Raising a lower bound with T1 and T2 operators, a few at a time: one C–N π bond and one N–O σ bond of fulminic acid with its N–O bond stretched to 1.80 Å

Fulminic acid (CHNO, SMILES C#[N+][O-]), with its N–O bond stretched from 1.18 to 1.80 Å. Bond lengths in Å: C–N 1.15. We keep 4 electrons in 4 localized RHF/6-31G orbitals, and freeze the other 18. Filled in the mean field: 1 = σ(N–O), 2 = π(C–N). Empty: 3 = π*(C–N), 4 = σ*(N–O).

Let a_p and b_p remove an up and a down electron from orbital p, and E_pq = a_p†a_q + b_p†b_q. Then H = Σ h_pq E_pq + ½ Σ (pq|rs) (E_pq E_rs − δ_qr E_ps) is defined by these rounded integrals, with h_pq = h_qp and (pq|rs) = (qp|rs) = (rs|pq). Any others are set to zero. That can drop small repulsion integrals, apart from their mean field, which we add to h. With that and the rounding, this H is only a model of the active space. Energies are in millihartree.
h11 = −2367, h22 = −1970, h33 = −1577, h44 = −1180, h14 = −279, h23 = 344
(11|11) = 730, (11|22) = 471, (11|33) = 477, (11|44) = 461, (22|22) = 526, (22|33) = 527, (22|44) = 276, (33|33) = 552, (33|44) = 279, (44|44) = 765
(12|12) = 42, (13|13) = 51, (14|14) = 93, (23|23) = 162, (24|24) = 5, (34|34) = 8
(11|14) = 117, (11|23) = −172, (22|14) = 88, (22|23) = −44, (33|14) = 92, (33|23) = −24, (44|14) = −102, (44|23) = −79
(12|13) = −44, (12|24) = 14, (12|34) = −16, (13|24) = −15, (13|34) = 19, (14|23) = −44, (24|34) = −6

E₀ is the lowest energy of this finite-basis H for N↑ = 2 up and N↓ = 2 down electrons. Write u_p = a_p†a_p and d_p = b_p†b_p for the occupations. ⟨H⟩ is linear in the moments, the expectation values of normal-ordered products, which make up the reduced density matrices (RDMs). As H is real, we can take the state to be real, so that a product and its adjoint have the same moment. We also average every state over exchanging up and down, so that ⟨d1⟩ = ⟨u1⟩ and so on. Minimizing ⟨H⟩ over all values of the moments that meet a chosen set of necessary conditions is a semidefinite program, and gives a lower bound (the variational 2-RDM method, or bootstrap).

The N-representability conditions that we impose are:
- Sum rules: ⟨(N↑ − 2)X⟩ = ⟨(N↓ − 2)X⟩ = 0, where X is 1, a_p†a_q or b_p†b_q.
- The square O†O has ⟨O†O⟩ ≥ 0 for every real combination O of the operators in a chosen basis, so that their moment matrix ⟨A†B⟩ is positive semidefinite. It has a block for each way of changing N↑ and N↓, up to exchanging them: a†a (with b†b and 1), a†b, aa, ba, a†a†, a†b†, a and a†. Complete blocks give the P (pair), Q (hole pair) and G (particle–hole) conditions.

For a cubic operator O, the three-body terms cancel in the anticommutator {O†, O} = O†O + OO†, which we take as its square. So ⟨{O†, O}⟩ ≥ 0 is one more condition on the same moments (Erdahl). Cubic operators in the basis get blocks of their own, with entries ⟨{A†, B}⟩. The blocks are a†aa (with b†ba) and b†aa, which if complete give the T2 condition, and aaa and baa, which give T1.

This H is small enough to diagonalize, so we do that first. To make a trial state, we take the main kets of the exact lowest state, and optimize and round their amplitudes. This trial state, which we don't normalize, gives an upper bound. In its kets, pq creates the singlet pair a_p†b_q† + a_q†b_p†, and pp creates a_p†b_p†.
ψ = 500|11 22⟩ − 93|11 33⟩ − 30|22 44⟩ − 15|22 33⟩ − 13|14 22⟩ − 12|12 34⟩ + 7|14 23⟩ + 6|33 44⟩ + 4|23 44⟩ + 2|14 33⟩
Its energy is U ≈ −5659.957, and its correlation energy, counted from its first ket, is 42. The orbitals hold 1.99, 1.93, 0.07 and 0.01 electrons. By the gap we mean U minus the lower bound, and by a gain or loss a rise or fall of the lower bound. We also use E₀ to judge our progress and decide when to stop.

We start with every linear and quadratic operator in the basis. The bound is then −5661.591.

At each step we look for single operators or small groups that would rule out the current minimizer, and shortlist them, mainly by cheap estimates that use ψ. We try each candidate by solving again, and keep the one that raises the bound most per operator. Those that we show or work through are picked afterwards: the winner, and a sample that favours large gains and violations. Choices are made before rounding, and ties or very near ties are broken arbitrarily. Gains, losses and computed bounds follow from the rounded gaps, so a very small gain or loss shows as zero. Moments, matrix entries, weights and other diagnostics are each rounded from unrounded values, so they can disagree in the last digits, or show as zero when small. Numbers are computed in floating point unless they are called proved. Proved bounds are rounded outwards, and the windows between them come from the printed numbers, as do percentages. By the minimizer we mean the optimal moments, taken near their analytic centre if they aren't unique.

The dual solution is a certificate: it writes ⟨H⟩ as the bound plus nonnegative terms, such as weighted squares. A term's slack is its value in ψ, so the slacks add up to the gap and show where the bound, or ψ, falls short. In a tight certificate, an operator's square can therefore have a large weight only if the operator nearly annihilates ψ. A certificate's split into squares isn't unique, so squares that we quote in different places can come from different splits. If a square averages to −v at the minimizer, forcing it up to zero should raise the bound by about kv²/2, where k is its stiffness. A new operator often gains more than that, since it allows other squares too. One extra solve gives the stiffness of every square: 1/k = gᵀ(∇²Φ)⁻¹g, where g is the gradient of that average with respect to the independent moments, and Φ = −μ Σ log det is the interior-point solver's barrier, summed over the blocks and scalar inequalities, at the central path's point with μ = gap/200.

Step 1. The gap is 1.634. We try 22 candidates, and show 10.
Terms with most slack, taking at most one from each block: the square of a2†a3 + b2†b3 + 0.4 u2 − 0.5 + … with weight 198 has 0.39; the square of b4a4 − 0.19 b4a1 − 0.19 b1a4 + 0.13 b3a3 + … with weight 606 has 0.17; the square of a2†b2† + 0.68 a2†b3† + 0.68 a3†b2† − 0.55 a1†b4† + … with weight 26 has 0.08.
(a) The minimizer has ⟨a2†b2†b4a4⟩ = 0.013 (0.000 in ψ; coefficient 10 in ⟨H⟩, counting every term with this moment). For A = b2†a4a1, B = b1†a3a1 and C = b4†a2a1,
⟨{A†, A}⟩ = ⟨u2⟩ + ⟨u1u4⟩ − ⟨u1d2⟩ − ⟨u2d4⟩ = 0.0000
⟨{A†, B}⟩ = −⟨a1†b4†b3a2⟩ = −0.0013, ⟨{B†, B}⟩ = ⟨u1⟩ + ⟨u1u3⟩ − ⟨u1d1⟩ − ⟨u1d3⟩ = 0.0029
⟨{A†, C}⟩ = −⟨a2†b2†b4a4⟩ = −0.013, ⟨{B†, C}⟩ = −⟨a1†b2†b3a4⟩ = −0.038, ⟨{C†, C}⟩ = ⟨u4⟩ + ⟨u1u2⟩ − ⟨u1d4⟩ − ⟨u2d4⟩ = 0.96
So O = A + 0.7B + 0.04C has ⟨{O†, O}⟩ = −0.0020, against 0.00052 in ψ.
Adding b1†a3a1, b2†a4a1 and b4†a2a1 would give the enlarged matrix the lowest eigenvalue −0.0014, whose eigenvector's square has stiffness 240000, which suggests a gain of 0.24. They gain 0.206, though none of them helps alone.
(b) The minimizer has ⟨d1a2†a3⟩ = 0.005 (0.000 in ψ; coefficient −688 in ⟨H⟩). For A = b2†a4a1, B = b1†a3a1, C = b3†a4a1 and D = b4†a2a1,
⟨{A†, A}⟩ = ⟨u2⟩ + ⟨u1u4⟩ − ⟨u1d2⟩ − ⟨u2d4⟩ = 0.0000
⟨{A†, B}⟩ = −⟨a1†b4†b3a2⟩ = −0.0013, ⟨{B†, B}⟩ = ⟨u1⟩ + ⟨u1u3⟩ − ⟨u1d1⟩ − ⟨u1d3⟩ = 0.0029
⟨{A†, C}⟩ = ⟨a2†a3⟩ − ⟨d1a2†a3⟩ − ⟨d4a2†a3⟩ = −0.0003, ⟨{B†, C}⟩ = −⟨a1†b4†b3a3⟩ = −0.0009, ⟨{C†, C}⟩ = ⟨u3⟩ + ⟨u1u4⟩ − ⟨u1d3⟩ − ⟨u3d4⟩ = 0.0005
⟨{A†, D}⟩ = −⟨a2†b2†b4a4⟩ = −0.013, ⟨{B†, D}⟩ = −⟨a1†b2†b3a4⟩ = −0.038, ⟨{C†, D}⟩ = −⟨a2†b3†b4a4⟩ = 0.000, ⟨{D†, D}⟩ = ⟨u4⟩ + ⟨u1u2⟩ − ⟨u1d4⟩ − ⟨u2d4⟩ = 0.96
So O = A + 0.7B + 0.5C + 0.04D has ⟨{O†, O}⟩ = −0.0028, against 0.00021 in ψ.
Adding b1†a3a1, b2†a4a1, b3†a4a1 and b4†a2a1 would give eigenvalue −0.0017 and stiffness 310000, so we expect 0.45. They gain 0.406.
Gains from other candidates: b1†a2a1, b1†a3a1 and b3†a3a2 → 0.169; b2†a2a1, b2†a4a3, b3†a3a1 and b4†a3a2 → 0.328; b2†a4a3, b3†a3a1 and b4†a3a2 → 0.273; b3†a4a3 → 0.002; b2a2a1, b4a4a1 and b3a4a2 → 0.273; b2a2a1, b4a4a1, b3a4a2 and b2a4a3 → 0.328; b4a4a1 → 0.006; b2a3a2, b1a4a2 and b4a4a3 → 0.206.
We keep b1†a3a1, b2†a4a1, b3†a4a1 and b4†a2a1. To see why b1†a3a1 and b4†a2a1 go together, note that b1†a3a1|12 34⟩ = b4†a2a1|11 22⟩ and b1†a3a1|14 23⟩ = −b4†a2a1|11 22⟩. In ψ, |12 34⟩, |14 23⟩ and |11 22⟩ have amplitudes −12, 7 and 500, so they cancel in b1†a3a1 + 0.038 b4†a2a1. Its square averages to 0.0020 in ψ, against 0.0034 for b1†a3a1 alone. The new certificate has b4†a2a1 in the square of b2†a4a1 + 0.76 b3†a4a1 + 0.61 b1†a3a1 + 0.03 b4†a2a1, with weight 260, and its cross terms with b4†a2a1 supply −11 of the coefficient −24 of ⟨a2†b3†b4a4⟩ in ⟨H⟩.

Step 2. The gap is 1.228. We try 22 candidates, and show 12.
(a) The minimizer has ⟨a2†a3⟩ = 0.003 (−0.001 in ψ; coefficient 1376 in ⟨H⟩). For A = b2†a3a2, B = b1†a2a1, C = b3†a3a2 and D = b1†a4a2,
⟨{A†, A}⟩ = ⟨u2⟩ + ⟨u2u3⟩ − ⟨u2d2⟩ − ⟨u2d3⟩ = 0.0005
⟨{A†, B}⟩ = ⟨a1†b2†b1a3⟩ = 0.0012, ⟨{B†, B}⟩ = ⟨u1⟩ + ⟨u1u2⟩ − ⟨u1d1⟩ − ⟨u1d2⟩ = 0.0007
⟨{A†, C}⟩ = ⟨a2†a3⟩ − ⟨d2a2†a3⟩ − ⟨d3a2†a3⟩ = 0.0002, ⟨{B†, C}⟩ = ⟨a1†b3†b1a3⟩ = −0.0011, ⟨{C†, C}⟩ = ⟨u3⟩ + ⟨u2u3⟩ − ⟨u2d3⟩ − ⟨u3d3⟩ = 0.0006
⟨{A†, D}⟩ = −⟨a1†b3†b4a2⟩ = −0.005, ⟨{B†, D}⟩ = ⟨d1a1†a4⟩ − ⟨u2a1†a4⟩ = −0.002, ⟨{C†, D}⟩ = −⟨a1†b3†b4a3⟩ = 0.001, ⟨{D†, D}⟩ = ⟨u1⟩ − ⟨u1d2⟩ − ⟨u1d4⟩ + ⟨u2u4⟩ = 0.04
So O = A − 0.9B − 0.7C + 0.1D has ⟨{O†, O}⟩ = −0.0028, against 0.00006 in ψ.
Adding b1†a2a1, b1†a4a2, b2†a3a2 and b3†a3a2 would give eigenvalue −0.0015 and stiffness 450000, so we expect 0.51. They gain 0.683.
(b) The minimizer has ⟨u3d4⟩ = 0.0030 (0.0021 in ψ). For A = b3†a4a1, B = b1†a4a3 and C = b1†a4a2,
⟨{A†, A}⟩ = ⟨u3⟩ + ⟨u1u4⟩ − ⟨u1d3⟩ − ⟨u3d4⟩ = 0.00064
⟨{A†, B}⟩ = −⟨a1†b1†b3a3⟩ = 0.0326, ⟨{B†, B}⟩ = ⟨u1⟩ − ⟨u1d3⟩ − ⟨u1d4⟩ + ⟨u3u4⟩ = 0.96
⟨{A†, C}⟩ = −⟨a1†b1†b3a2⟩ = 0.00, ⟨{B†, C}⟩ = −⟨d1a2†a3⟩ + ⟨u4a2†a3⟩ = −0.01, ⟨{C†, C}⟩ = ⟨u1⟩ − ⟨u1d2⟩ − ⟨u1d4⟩ + ⟨u2u4⟩ = 0.04
So O = A − 0.03B + 0.002C has ⟨{O†, O}⟩ = −0.00045, against less than 0.000001 in ψ.
Adding b1†a4a2 and b1†a4a3 would give eigenvalue −0.0010 and stiffness 320000, so we expect 0.16. They gain 0.276, and separately they gain 0.084 and 0.124.
Gains from other candidates: b1†a2a1 → 0.038; b1†a2a1, b2†a3a2 and b4†a3a1 → 0.341; b1†a2a1 and b3†a3a2 → 0.230; b1†a4a1, b3†a3a1 and b3†a4a3 → 0.219; b1†a4a3 → 0.124; b2†a3a2 → 0.097; b3†a3a2 → 0.053; b3†a4a3 → 0.002; b4†a4a3 → 0.041; b3a2a1 and b1a3a2 → 0.171.
We keep b1†a2a1, b1†a4a2, b2†a3a2 and b3†a3a2.

Step 3. The gap is 0.545. We try 23 candidates, and show 8.
Slack in each block or other part of the certificate, leaving out any that rounds to zero: a†a 0.39, a†b 0.02, ba 0.04, a†b† 0.04, b†aa 0.06.
(a) The minimizer has ⟨u4⟩ = 0.0071 (0.0065 in ψ) and ⟨u2d3⟩ = 0.00224 (0.00249 in ψ). For A = b2a4a3 and B = b3a4a2,
⟨{A†, A}⟩ = 1 − ⟨u2⟩ − ⟨u3⟩ − ⟨u4⟩ + ⟨u2d3⟩ + ⟨u2d4⟩ + ⟨u3u4⟩ = 0.00001
⟨{A†, B}⟩ = ⟨a2†b3†b2a3⟩ = 0.00106, ⟨{B†, B}⟩ = 1 − ⟨u2⟩ − ⟨u3⟩ − ⟨u4⟩ + ⟨u2u4⟩ + ⟨u2d3⟩ + ⟨u3d4⟩ = 0.0030
So O = A − 0.3B has ⟨{O†, O}⟩ = −0.00036, against 0.000043 in ψ.
Adding b3a4a2 and b2a4a3 would give eigenvalue −0.00032 and stiffness 830000, so we expect 0.042. They gain 0.051, though neither helps alone.
(b) The minimizer has ⟨u3d4⟩ = 0.0027 (0.0021 in ψ). For A = b3†a4a1, B = b1†a3a1 and C = b1†a4a3,
⟨{A†, A}⟩ = ⟨u3⟩ + ⟨u1u4⟩ − ⟨u1d3⟩ − ⟨u3d4⟩ = 0.00068
⟨{A†, B}⟩ = −⟨a1†b4†b3a3⟩ = −0.0004, ⟨{B†, B}⟩ = ⟨u1⟩ + ⟨u1u3⟩ − ⟨u1d1⟩ − ⟨u1d3⟩ = 0.004
⟨{A†, C}⟩ = −⟨a1†b1†b3a3⟩ = 0.0299, ⟨{B†, C}⟩ = ⟨d1a1†a4⟩ − ⟨u3a1†a4⟩ = −0.026, ⟨{C†, C}⟩ = ⟨u1⟩ − ⟨u1d3⟩ − ⟨u1d4⟩ + ⟨u3u4⟩ = 0.96
So O = A − 0.1B − 0.03C has ⟨{O†, O}⟩ = −0.00029, against 0.000032 in ψ.
Adding b1†a4a3 would give eigenvalue −0.00061 and stiffness 390000, so we expect 0.073. It gains 0.112.
(c) The minimizer has ⟨a2†b4†b2a4⟩ = −0.00095 (−0.00064 in ψ; coefficient 10 in ⟨H⟩) and ⟨u3d4⟩ = 0.0027 (0.0021 in ψ). For A = b2†a3a2, B = b4†a4a3 and C = b1†a2a1,
⟨{A†, A}⟩ = ⟨u2⟩ + ⟨u2u3⟩ − ⟨u2d2⟩ − ⟨u2d3⟩ = 0.00100
⟨{A†, B}⟩ = ⟨a2†b4†b2a4⟩ = −0.00095, ⟨{B†, B}⟩ = ⟨u4⟩ + ⟨u3u4⟩ − ⟨u3d4⟩ − ⟨u4d4⟩ = 0.00091
⟨{A†, C}⟩ = ⟨a1†b2†b1a3⟩ = 0.00065, ⟨{B†, C}⟩ = 0, ⟨{C†, C}⟩ = ⟨u1⟩ + ⟨u1u2⟩ − ⟨u1d1⟩ − ⟨u1d2⟩ = 0.0010
So O = A + 0.9B − 0.6C has ⟨{O†, O}⟩ = −0.00039, against 0.00033 in ψ.
Adding b4†a4a3 would give eigenvalue −0.00033 and stiffness 250000, so we expect 0.014. It gains 0.042.
Gains from other candidates: b4†a4a2 → 0.049; b1a2a1, b4a2a1 and b3a3a2 → 0.071; b1a2a1 and b3a3a2 → 0.042; b3a2a1 and b2a4a2 → 0.020; b4a3a2 and b2a4a3 → 0.041.
We keep b1†a4a3, which takes two electrons from π*(C–N) and σ*(N–O) and puts one into σ(N–O). Note that (b3†a4a1)†|22 33⟩ = −(b1†a4a3)†|11 22⟩. These kets have amplitudes −15 and 500 in ψ, so they cancel in the adjoint of b3†a4a1 − 0.03 b1†a4a3. Its square averages to 0.0000002 in ψ, against 0.00086 for b3†a4a1 alone. The new certificate has b1†a4a3 in the square of b2†a3a2 − 0.9 b3†a4a1 + 0.61 b1†a3a1 + 0.04 b1†a4a3 + …, with weight 235, and its cross terms with b1†a4a3 supply 17 of the coefficient 102 of ⟨a1†b1†b3a3⟩ in ⟨H⟩.

Step 4. The gap is 0.433. We try 22 candidates, and show 7.
(a) The minimizer has ⟨a1†b3†b2a4⟩ = −0.0039 (−0.0033 in ψ; coefficient −176 in ⟨H⟩). For A = b1†a2a1, B = b4†a3a1, C = b4†a2a1 and D = b1†a4a3,
⟨{A†, A}⟩ = ⟨u1⟩ + ⟨u1u2⟩ − ⟨u1d1⟩ − ⟨u1d2⟩ = 0.00092
⟨{A†, B}⟩ = −⟨a1†b3†b2a4⟩ = 0.00385, ⟨{B†, B}⟩ = ⟨u4⟩ + ⟨u1u3⟩ − ⟨u1d4⟩ − ⟨u3d4⟩ = 0.036
⟨{A†, C}⟩ = ⟨a1†a4⟩ − ⟨d1a1†a4⟩ − ⟨d2a1†a4⟩ = 0.0241, ⟨{B†, C}⟩ = ⟨u1a2†a3⟩ − ⟨d4a2†a3⟩ = 0.005, ⟨{C†, C}⟩ = ⟨u4⟩ + ⟨u1u2⟩ − ⟨u1d4⟩ − ⟨u2d4⟩ = 0.96
⟨{A†, D}⟩ = ⟨a1†a2†a4a3⟩ = −0.0150, ⟨{B†, D}⟩ = ⟨a1†b1†b4a4⟩ = −0.061, ⟨{C†, D}⟩ = 0, ⟨{D†, D}⟩ = ⟨u1⟩ − ⟨u1d3⟩ − ⟨u1d4⟩ + ⟨u3u4⟩ = 0.96
So O = A − 0.1B − 0.02C + 0.01D has ⟨{O†, O}⟩ = −0.00013, against 0.000081 in ψ.
Adding b4†a3a1 would give eigenvalue −0.00030 and stiffness 700000, so we expect 0.032. It gains 0.047.
(b) The minimizer has ⟨u3⟩ = 0.03659 (0.03631 in ψ) and ⟨u4⟩ = 0.00677 (0.00649 in ψ). For A = b2a4a3 and B = b3a3a1,
⟨{A†, A}⟩ = 1 − ⟨u2⟩ − ⟨u3⟩ − ⟨u4⟩ + ⟨u2d3⟩ + ⟨u2d4⟩ + ⟨u3u4⟩ = 0.00016
⟨{A†, B}⟩ = −⟨a1†b3†b2a4⟩ = 0.0039, ⟨{B†, B}⟩ = 1 − ⟨u1⟩ − 2⟨u3⟩ + ⟨u1u3⟩ + ⟨u1d3⟩ + ⟨u3d3⟩ = 0.037
So O = A − 0.1B has ⟨{O†, O}⟩ = −0.00025, against 0.00016 in ψ.
Adding b3a3a1 and b2a4a3 would give eigenvalue −0.00024 and stiffness 650000, so we expect 0.019. They gain 0.011, though neither helps alone.
(c) The minimizer has ⟨u3⟩ = 0.03659 (0.03631 in ψ) and ⟨u4⟩ = 0.00677 (0.00649 in ψ). For A = b2a4a3 and B = b3a4a2,
⟨{A†, A}⟩ = 1 − ⟨u2⟩ − ⟨u3⟩ − ⟨u4⟩ + ⟨u2d3⟩ + ⟨u2d4⟩ + ⟨u3u4⟩ = 0.00016
⟨{A†, B}⟩ = ⟨a2†b3†b2a3⟩ = 0.00116, ⟨{B†, B}⟩ = 1 − ⟨u2⟩ − ⟨u3⟩ − ⟨u4⟩ + ⟨u2u4⟩ + ⟨u2d3⟩ + ⟨u3d4⟩ = 0.0029
So O = A − 0.4B has ⟨{O†, O}⟩ = −0.00030, against 0.000025 in ψ.
Adding b3a4a2 and b2a4a3 would give eigenvalue −0.00026 and stiffness 710000, so we expect 0.024. They gain 0.025, though neither helps alone.
Gains from other candidates: b2†a3a1, b3†a2a1 and b3†a4a3 → 0.042; b2†a3a1, b3†a3a1 and b3†a4a3 → 0.018; b4†a4a3 → 0.045; b3a2a1, b2a4a2 and b3a4a2 → 0.018.
We keep b4†a3a1, which takes two electrons from σ(N–O) and π*(C–N) and puts one into σ*(N–O). The new certificate has b4†a3a1 in the square of b3†a3a2 − 0.97 b1†a2a1 − 0.89 b2†a3a2 + 0.21 b4†a3a1 + …, with weight 119, and its cross terms with b4†a3a1 supply −49 of the coefficient −64 of ⟨a1†b3†b4a2⟩ in ⟨H⟩.

Step 5. The gap is 0.386. We try 22 candidates, and show 9.
Slack by part: a†a 0.330, a†b 0.010, ba 0.017, a†b† 0.017, b†aa 0.012.
(a) The minimizer has ⟨u3⟩ = 0.0367 (0.0363 in ψ). For A = b2a4a3 and B = b3a4a2,
⟨{A†, A}⟩ = 1 − ⟨u2⟩ − ⟨u3⟩ − ⟨u4⟩ + ⟨u2d3⟩ + ⟨u2d4⟩ + ⟨u3u4⟩ = 0.00021
⟨{A†, B}⟩ = ⟨a2†b3†b2a3⟩ = 0.00107, ⟨{B†, B}⟩ = 1 − ⟨u2⟩ − ⟨u3⟩ − ⟨u4⟩ + ⟨u2u4⟩ + ⟨u2d3⟩ + ⟨u3d4⟩ = 0.0029
So O = A − 0.4B has ⟨{O†, O}⟩ = −0.00018, against 0.000025 in ψ.
Adding b3a4a2 and b2a4a3 would give eigenvalue −0.00017 and stiffness 600000, so we expect 0.009. They gain 0.017, though neither helps alone.
(b) The minimizer has ⟨u3⟩ = 0.0367 (0.0363 in ψ). For A = b3a2a1 and B = b2a3a1,
⟨{A†, A}⟩ = 1 − ⟨u1⟩ − ⟨u2⟩ − ⟨u3⟩ + ⟨u1u2⟩ + ⟨u1d3⟩ + ⟨u2d3⟩ = 0.000326
⟨{A†, B}⟩ = ⟨a2†b3†b2a3⟩ = 0.001066, ⟨{B†, B}⟩ = 1 − ⟨u1⟩ − ⟨u2⟩ − ⟨u3⟩ + ⟨u1u3⟩ + ⟨u1d2⟩ + ⟨u2d3⟩ = 0.00295
So O = A − 0.4B has ⟨{O†, O}⟩ = −0.000055, against 0.000025 in ψ.
Adding b3a2a1 and b2a3a1 would give eigenvalue −0.000052 and stiffness 570000, so we expect 0.001. They gain 0.005, though neither helps alone.
(c) The minimizer has ⟨a1†a3†a4a2⟩ = 0.0095 (0.0089 in ψ; coefficient 112 in ⟨H⟩) and ⟨u4d4⟩ = 0.00393 (0.00370 in ψ). For A = b4†a4a2, B = b3†a4a1, C = b4†a3a1 and D = b4†a2a1,
⟨{A†, A}⟩ = ⟨u4⟩ + ⟨u2u4⟩ − ⟨u2d4⟩ − ⟨u4d4⟩ = 0.003541
⟨{A†, B}⟩ = −⟨a1†b4†b3a2⟩ = −0.001273, ⟨{B†, B}⟩ = ⟨u3⟩ + ⟨u1u4⟩ − ⟨u1d3⟩ − ⟨u3d4⟩ = 0.000920
⟨{A†, C}⟩ = ⟨a1†a3†a4a2⟩ = 0.00946, ⟨{B†, C}⟩ = −⟨a3†b3†b4a4⟩ = −0.00218, ⟨{C†, C}⟩ = ⟨u4⟩ + ⟨u1u3⟩ − ⟨u1d4⟩ − ⟨u3d4⟩ = 0.0368
⟨{A†, D}⟩ = −⟨u2a1†a4⟩ + ⟨d4a1†a4⟩ = 0.0244, ⟨{B†, D}⟩ = −⟨a2†b3†b4a4⟩ = −0.0004, ⟨{C†, D}⟩ = ⟨u1a2†a3⟩ − ⟨d4a2†a3⟩ = 0.0044, ⟨{D†, D}⟩ = ⟨u4⟩ + ⟨u1u2⟩ − ⟨u1d4⟩ − ⟨u2d4⟩ = 0.96
So O = A + 0.84B − 0.2C − 0.02D has ⟨{O†, O}⟩ = −0.000071, against 0.000063 in ψ.
Adding b4†a4a2 would give eigenvalue −0.00023 and stiffness 480000, so we expect 0.013. It gains 0.045.
Gains from other candidates: b4†a4a3 → 0.043; b3a2a1 and b1a3a2 → 0.002; b3a2a1, b1a3a2 and b3a4a2 → 0.018; b3a3a1 and b2a4a3 → 0.006; b1a4a1 and b2a4a2 → 0.001; b4a3a2 and b2a4a3 → 0.003.
We keep b4†a4a2, which takes two electrons from π(C–N) and σ*(N–O) and puts one into σ*(N–O).

Step 6. The gap is 0.341. We try 20 candidates, and show 8.
Terms with most slack: the square of a2†a3 + b2†b3 − 0.3 a1†a4 + 0.83 + … with weight 266 has 0.25.
(a) The minimizer has ⟨u3d3⟩ = 0.03441 (0.03413 in ψ). For A = b3†a4a3, B = b2†a4a2 and C = b3†a3a1,
⟨{A†, A}⟩ = ⟨u3⟩ + ⟨u3u4⟩ − ⟨u3d3⟩ − ⟨u3d4⟩ = 0.00030
⟨{A†, B}⟩ = −⟨a2†b3†b2a3⟩ = −0.00106, ⟨{B†, B}⟩ = ⟨u2⟩ + ⟨u2u4⟩ − ⟨u2d2⟩ − ⟨u2d4⟩ = 0.00290
⟨{A†, C}⟩ = −⟨u3a1†a4⟩ + ⟨d3a1†a4⟩ = −0.00028, ⟨{B†, C}⟩ = 0, ⟨{C†, C}⟩ = ⟨u3⟩ + ⟨u1u3⟩ − ⟨u1d3⟩ − ⟨u3d3⟩ = 0.003
So O = A + 0.4B + 0.1C has ⟨{O†, O}⟩ = −0.00011, against 0.000016 in ψ.
Adding b2†a4a2, b3†a3a1 and b3†a4a3 would give eigenvalue −0.00010 and stiffness 380000, so we expect 0.002. They gain 0.008, though none of them helps alone.
(b) The minimizer has ⟨u3⟩ = 0.03658 (0.03631 in ψ) and ⟨u4⟩ = 0.00673 (0.00649 in ψ). For A = b2a4a3 and B = b4a3a2,
⟨{A†, A}⟩ = 1 − ⟨u2⟩ − ⟨u3⟩ − ⟨u4⟩ + ⟨u2d3⟩ + ⟨u2d4⟩ + ⟨u3u4⟩ = 0.00030
⟨{A†, B}⟩ = −⟨a2†b4†b2a4⟩ = 0.00076, ⟨{B†, B}⟩ = 1 − ⟨u2⟩ − ⟨u3⟩ − ⟨u4⟩ + ⟨u2u3⟩ + ⟨u2d4⟩ + ⟨u3d4⟩ = 0.00114
So O = A − 0.6B has ⟨{O†, O}⟩ = −0.00020, against 0.000062 in ψ.
Adding b4a3a2 and b2a4a3 would give eigenvalue −0.00015 and stiffness 200000, so we expect 0.002. They gain 0.005, though neither helps alone.
(c) For A = b4†a4a3, B = b2†a3a2 and C = b1†a4a3,
⟨{A†, A}⟩ = ⟨u4⟩ + ⟨u3u4⟩ − ⟨u3d4⟩ − ⟨u4d4⟩ = 0.00100
⟨{A†, B}⟩ = ⟨a2†b4†b2a4⟩ = −0.00076, ⟨{B†, B}⟩ = ⟨u2⟩ + ⟨u2u3⟩ − ⟨u2d2⟩ − ⟨u2d3⟩ = 0.00112
⟨{A†, C}⟩ = ⟨a1†a4⟩ − ⟨d3a1†a4⟩ − ⟨d4a1†a4⟩ = −0.0240, ⟨{B†, C}⟩ = ⟨a1†b2†b4a2⟩ = 0.0000, ⟨{C†, C}⟩ = ⟨u1⟩ − ⟨u1d3⟩ − ⟨u1d4⟩ + ⟨u3u4⟩ = 0.96
So O = A + 0.6B + 0.025C has ⟨{O†, O}⟩ = −0.00011, against 0.000015 in ψ.
Adding b4†a4a3 would give eigenvalue −0.00012 and stiffness 410000, so we expect 0.003. It gains 0.018.
Gains from other candidates: b2†a4a2 and b3†a4a3 → 0.004; b3a2a1 and b2a3a1 → 0.004; b3a2a1 and b1a3a2 → 0.002; b2a3a1 and b1a3a2 → 0.000; b3a3a1 and b2a4a3 → 0.000.
We keep b4†a4a3, which takes two electrons from π*(C–N) and σ*(N–O) and puts one into σ*(N–O). Note that (b4†a4a3)†|14 22⟩ = (b1†a4a3)†|11 22⟩. These kets have amplitudes −13 and 500 in ψ, so they cancel in the adjoint of b4†a4a3 + 0.026 b1†a4a3. Its square averages to 0.00038 in ψ, against 0.0010 for b4†a4a3 alone. The new certificate has b4†a4a3 in the square of b4†a4a3 + 0.83 b1†a2a1 + 0.74 b4†a4a2 + 0.05 b1†a4a3 + …, with weight 184, and its cross terms with b4†a4a3 supply −271 of the coefficient −316 of ⟨d4a2†a3⟩ in ⟨H⟩.

Step 7. The gap is 0.323. We try 14 candidates, and show 7.
add | lowest eigenvector of the enlarged matrix | eigenvalue −v | eigenvector's square in ψ | k | kv²/2 | gain
b2†a2a1, b2†a3a1, b2†a4a2, b3†a2a1 | 0.6 b2†a2a1 + 0.6 b2†a4a2 − 0.5 b2†a3a1 + 0.07 b3†a2a1 | −0.00023 | 0.000036 | 300000 | 0.008 | 0.015
b2†a2a1, b2†a3a1, b2†a4a2, b3†a2a1, b3†a4a3 | 0.6 b2†a2a1 − 0.5 b2†a3a1 + 0.5 b2†a4a2 − 0.4 b3†a4a3 + … | −0.00027 | 0.000028 | 420000 | 0.015 | 0.072
b3a2a1, b2a3a1 | 0.9 b3a2a1 − 0.3 b2a3a1 | −0.000026 | 0.000022 | 1300000 | <0.001 | 0.002
b3a2a1, b2a3a1, b2a4a2, b2a4a3, b3a4a3 | 0.6 b2a4a3 + 0.5 b2a4a2 − 0.5 b2a3a1 − 0.4 b3a2a1 + … | −0.00027 | 0.000028 | 420000 | 0.015 | 0.072
b3a2a1, b2a3a1, b3a4a2 | 0.9 b3a2a1 − 0.3 b2a3a1 − 0.05 b3a4a2 | −0.000035 | 0.000012 | 1100000 | 0.001 | 0.004
b2a3a1, b1a3a2 | 0.9 b1a3a2 − 0.5 b2a3a1 | −0.000016 | 0.000017 | 3100000 | <0.001 | 0.001
b2a3a1, b2a4a2, b2a4a3, b3a4a3 | 0.6 b2a4a3 − 0.6 b2a3a1 + 0.5 b2a4a2 + 0.07 b3a4a3 | −0.00023 | 0.000036 | 300000 | 0.008 | 0.015
We keep b2†a2a1, b2†a3a1, b2†a4a2, b3†a2a1 and b3†a4a3. Note that b2†a3a1|11 33⟩ = −b3†a2a1|11 22⟩. These kets have amplitudes −93 and 500 in ψ, so they cancel in b2†a3a1 − 0.19 b3†a2a1. Its square averages to 0.0038 in ψ, against 0.037 for b2†a3a1 alone. The new certificate has b3†a2a1 in the square of b3†a4a3 − 0.55 b2†a2a1 + 0.48 b2†a3a1 − 0.07 b3†a2a1 + …, with weight 374, and its cross terms with b3†a2a1 supply −29 of the coefficient −176 of ⟨d2a2†a3⟩ in ⟨H⟩.

Step 8. The gap is 0.251. We try 13 candidates.
Slack by part: a†a 0.141, a†b 0.064, ba 0.010, a†b† 0.013, b†aa 0.023.
Terms with most slack: the square of a1†a4 + b1†b4 − 0.88 a2†a3 − 0.99 + … with weight 128 has 0.13; the square of a2†b3 − 0.33 a3†b3 − 0.32 a4†b4 − 0.19 a3†b2 + … with weight 366 has 0.039.
As a check, we then solve for each operator not yet in block b†aa, with these gains: b1†a4a1 → 0.001; b1†a3a2 → 0.001; b2†a4a3 → 0.009; b3†a3a1 → 0.015; b3†a4a2 → 0.008; b4†a4a1 → 0.010; b4†a3a2 → 0.008.
The best of these is also the best of our candidates. We keep b3†a3a1, which takes two electrons from σ(N–O) and π*(C–N) and puts one into π*(C–N).

Step 9. The gap is 0.236. We try 11 candidates, and show 7.
add | eigenvector | −v | in ψ | k | kv²/2 | gain
b1†a4a1, b3†a4a2 | 0.6 b3†a4a3 − 0.6 b1†a4a1 + 0.4 b3†a3a1 − 0.2 b2†a4a2 + … | −0.000083 | 0.000043 | 2600000 | 0.009 | 0.029
b1†a3a2, b2†a4a3, b4†a3a2 | 0.6 b4†a3a2 − 0.5 b1†a3a2 − 0.4 b2†a2a1 + 0.3 b3†a3a1 + … | −0.00013 | 0.000034 | 1600000 | 0.014 | 0.050
b1†a3a2, b3†a4a2, b4†a3a2 | 0.6 b1†a3a2 − 0.6 b4†a3a2 + 0.4 b2†a2a1 − 0.4 b3†a3a1 + … | −0.00013 | 0.000041 | 1600000 | 0.014 | 0.040
b2†a4a3 | 0.9 b3†a4a3 + 0.3 b3†a3a1 + 0.2 b2†a2a1 − 0.01 b2†a4a3 + … | −0.000041 | 0.000039 | 11000000 | 0.009 | 0.013
b3†a4a2 | 0.9 b3†a4a3 + 0.4 b3†a3a1 + 0.2 b2†a3a1 − 0.07 b3†a4a2 + … | −0.000048 | 0.000041 | 9000000 | 0.010 | 0.014
b4†a4a1 | 0.6 b4†a4a1 − 0.6 b3†a4a3 + 0.4 b2†a4a2 − 0.3 b2†a2a1 + … | −0.000018 | 0.000019 | 1100000 | <0.001 | 0.001
b4†a3a2 | 0.8 b3†a4a3 − 0.4 b4†a3a2 + 0.4 b2†a2a1 + 0.3 b2†a3a1 + … | −0.000059 | 0.000073 | 1800000 | 0.003 | 0.010
We keep b1†a3a2, b2†a4a3 and b4†a3a2. Note that (b3†a3a1)†|12 34⟩ = −(b2†a4a3)†|11 22⟩ and (b3†a3a1)†|14 23⟩ = (b2†a4a3)†|11 22⟩. In ψ, |12 34⟩, |14 23⟩ and |11 22⟩ have amplitudes −12, 7 and 500, so they cancel in the adjoint of b3†a3a1 − 0.038 b2†a4a3. Its square averages to 0.0014 in ψ, against 0.0028 for b3†a3a1 alone. The new certificate has b2†a4a3 in the square of b4†a3a2 + 0.63 b3†a3a1 − 0.53 b2†a2a1 − 0.03 b2†a4a3 + …, with weight 356.

Step 10. The gap is 0.186. We try 7 candidates, and show 5.
Slack by part: a†a 0.097, a†b 0.009, ba 0.005, a†b† 0.052, b†aa 0.023.
For A = b1†a4a1, B = b2†a3a1, C = b3†a2a1 and D = b2†a4a3,
⟨{A†, A}⟩ = ⟨u1⟩ + ⟨u1u4⟩ − ⟨u1d1⟩ − ⟨u1d4⟩ = 0.001073
⟨{A†, B}⟩ = −⟨a1†b3†b4a2⟩ = −0.005654, ⟨{B†, B}⟩ = ⟨u2⟩ + ⟨u1u3⟩ − ⟨u1d2⟩ − ⟨u2d3⟩ = 0.03718
⟨{A†, C}⟩ = −⟨a1†b2†b4a3⟩ = −0.02310, ⟨{B†, C}⟩ = −⟨a2†b2†b3a3⟩ = 0.17869, ⟨{C†, C}⟩ = ⟨u3⟩ + ⟨u1u2⟩ − ⟨u1d3⟩ − ⟨u2d3⟩ = 0.958
⟨{A†, D}⟩ = −⟨a1†b2†b1a3⟩ = −0.0007, ⟨{B†, D}⟩ = −⟨u3a1†a4⟩ + ⟨d2a1†a4⟩ = −0.0217, ⟨{C†, D}⟩ = 0, ⟨{D†, D}⟩ = ⟨u2⟩ − ⟨u2d3⟩ − ⟨u2d4⟩ + ⟨u3u4⟩ = 0.96
So O = A + 0.4B − 0.05C + 0.01D has ⟨{O†, O}⟩ = −0.000036, against 0.0000004 in ψ.
Adding b1†a4a1 would give eigenvalue −0.000049 and stiffness 1300000, so we expect 0.002. It gains 0.006.
Gains from other candidates: b3†a4a2 → 0.003; b4†a4a1 → 0.000; b3a2a1, b2a3a1 and b1a3a2 → 0.000; b2a3a1, b1a3a2 and b2a4a3 → 0.000.
We keep b1†a4a1, which takes two electrons from σ(N–O) and σ*(N–O) and puts one into σ(N–O).

With 22 operators added, the bound is −5660.137 and the gap is 0.180. We stop here, after trying two more steps and undoing them, because they gain little per operator. The first one's best candidate, b3†a4a2, would gain only 0.002. Adding many operators at once and pruning them gives no better small group.

To judge what completing one block would gain, we can add up kv²/2 over the negative eigenvectors that it would have at the last minimizer:
block | lowest eigenvalue | Σ kv²/2 | gain
a†aa | −0.00057 | 0.20 | 0.145
b†aa | −0.0000088 | 0.001 | 0.003
aaa | 0 | 0 | 0.000
baa | −0.0000088 | 0.001 | 0.003
Completing every cubic block would leave a gap of 0.035.

To see which of the first 9 choices still matter, we take each out of the final basis in turn:
operators | gain when added | loss if removed now
b1†a3a1, b2†a4a1, b3†a4a1, b4†a2a1 | 0.406 | 0.046
b1†a2a1, b1†a4a2, b2†a3a2, b3†a3a2 | 0.683 | 0.039
b1†a4a3 | 0.112 | 0.019
b4†a3a1 | 0.047 | 0.004
b4†a4a2 | 0.045 | 0.002
b4†a4a3 | 0.018 | 0.000
b2†a2a1, b2†a3a1, b2†a4a2, b3†a2a1, b3†a4a3 | 0.072 | 0.139
b3†a3a1 | 0.015 | 0.022
b1†a3a2, b2†a4a3, b4†a3a2 | 0.050 | 0.055

A cheaper search takes the candidate with the highest score per operator at each step, without trying the others. Let −v be the lowest eigenvalue that the candidate's block would have at the minimizer, and s the average in ψ of that eigenvector's square. From the same start, each score picks up to 17 operators, and stops sooner if it finds no candidate that fits. These are its picks, and the gap after each:
By the violation v: b2†a4a3, b3†a3a1 and b4†a3a2 → 1.361; b3†a4a2 → 1.160; b1†a4a1 → 0.959; b3†a4a3 → 0.848; b4†a4a1 → 0.758; b2†a2a1 → 0.599; b2†a3a1 → 0.481; b1†a3a2 → 0.364; b3†a2a1 → 0.276; b2†a4a2 → 0.259; b1†a4a3, b4†a3a1, b4†a4a2 and b4†a4a3 → 0.239; b1†a4a2 → 0.220.
By the relative violation v/(v + s): b2†a4a2 and b3†a4a3 → 1.603; b1†a4a1 → 1.479; b4†a4a1 → 1.467; b3†a4a2 → 1.454; b2†a2a1 → 1.442; b4†a3a2 → 1.186; b3†a3a1 → 0.962; b2†a4a3 → 0.489; b3†a2a1 → 0.456; b1†a3a2 → 0.337; b2†a3a1 → 0.259; b1†a4a3, b4†a3a1, b4†a4a2 and b4†a4a3 → 0.239; b1†a4a2 → 0.220.
By their product v²/(v + s): b2†a4a3, b3†a3a1 and b4†a3a2 → 1.361; b3†a4a2 → 1.160; b1†a4a1 → 0.959; b3†a4a3 → 0.848; b4†a4a1 → 0.758; b2†a2a1 → 0.599; b2†a4a2 → 0.489; b1†a4a2, b1†a4a3, b2†a4a1 and b3†a4a1 → 0.281; b4†a4a3 → 0.270; b3†a2a1 → 0.244; b1†a3a2 → 0.233; b2†a3a1 → 0.211.
By the estimate kv²/2, capped at gap × v/(v + s): b2†a4a3, b3†a3a1 and b4†a3a2 → 1.361; b3†a4a2 → 1.160; b1†a4a1 → 0.959; b3†a4a3 → 0.848; b1†a3a2 and b2†a3a1 → 0.551; b3†a2a1 → 0.426; b2†a2a1 → 0.298; b2†a4a2 → 0.267; b1†a4a3, b4†a3a1, b4†a4a2 and b4†a4a3 → 0.248; b1†a4a2 → 0.231; b4†a4a1 → 0.220.
The search above, which also tried larger groups, left 0.251 after 17 operators.

The sum-of-squares certificate for the conditions that we chose, rounded to rational numbers and verified in exact arithmetic, proves E₀ ≥ −5660.137. These are some of its main squares:
weight | operator | slack
479 | a2†b2† + 0.19 a3†b3† − 0.11 a2†b3† − 0.11 a3†b2† + … | 0.021
426 | b1†a3a1 − 0.28 b2†a4a1 − 0.22 b1†a4a2 + 0.18 b2†a3a2 + … | 0.002
353 | b2†a2a1 − 0.8 b4†a3a2 − 0.31 b2†a3a1 − 0.29 b3†a3a1 + … | 0.014
343 | b1†a4a1 + 0.32 b2†a3a1 − 0.27 b4†a3a2 − 0.23 b3†a3a1 + … | 0.0005
229 | b3†a4a1 − 0.75 b1†a2a1 + 0.62 b2†a3a2 − 0.35 b3†a3a2 + … | 0.001
152 | b3†a4a3 + 0.7 b1†a3a2 + 0.41 b3†a3a1 + 0.39 b2†a3a1 + … | 0.005
Since b1†a3a2 puts an electron into the nearly full σ(N–O), and its adjoint puts an electron into the nearly full π(C–N), both nearly annihilate ψ, and its square averages to only 0.0009 there.

With the trial state, we have proved −5660.137 ≤ E₀ ≤ −5659.956, a window of 0.181, or 0.43% of ψ's correlation energy. Our earlier diagonalization gave E₀ ≈ −5659.991, so the lower bound is off by 0.146 and the upper by 0.035.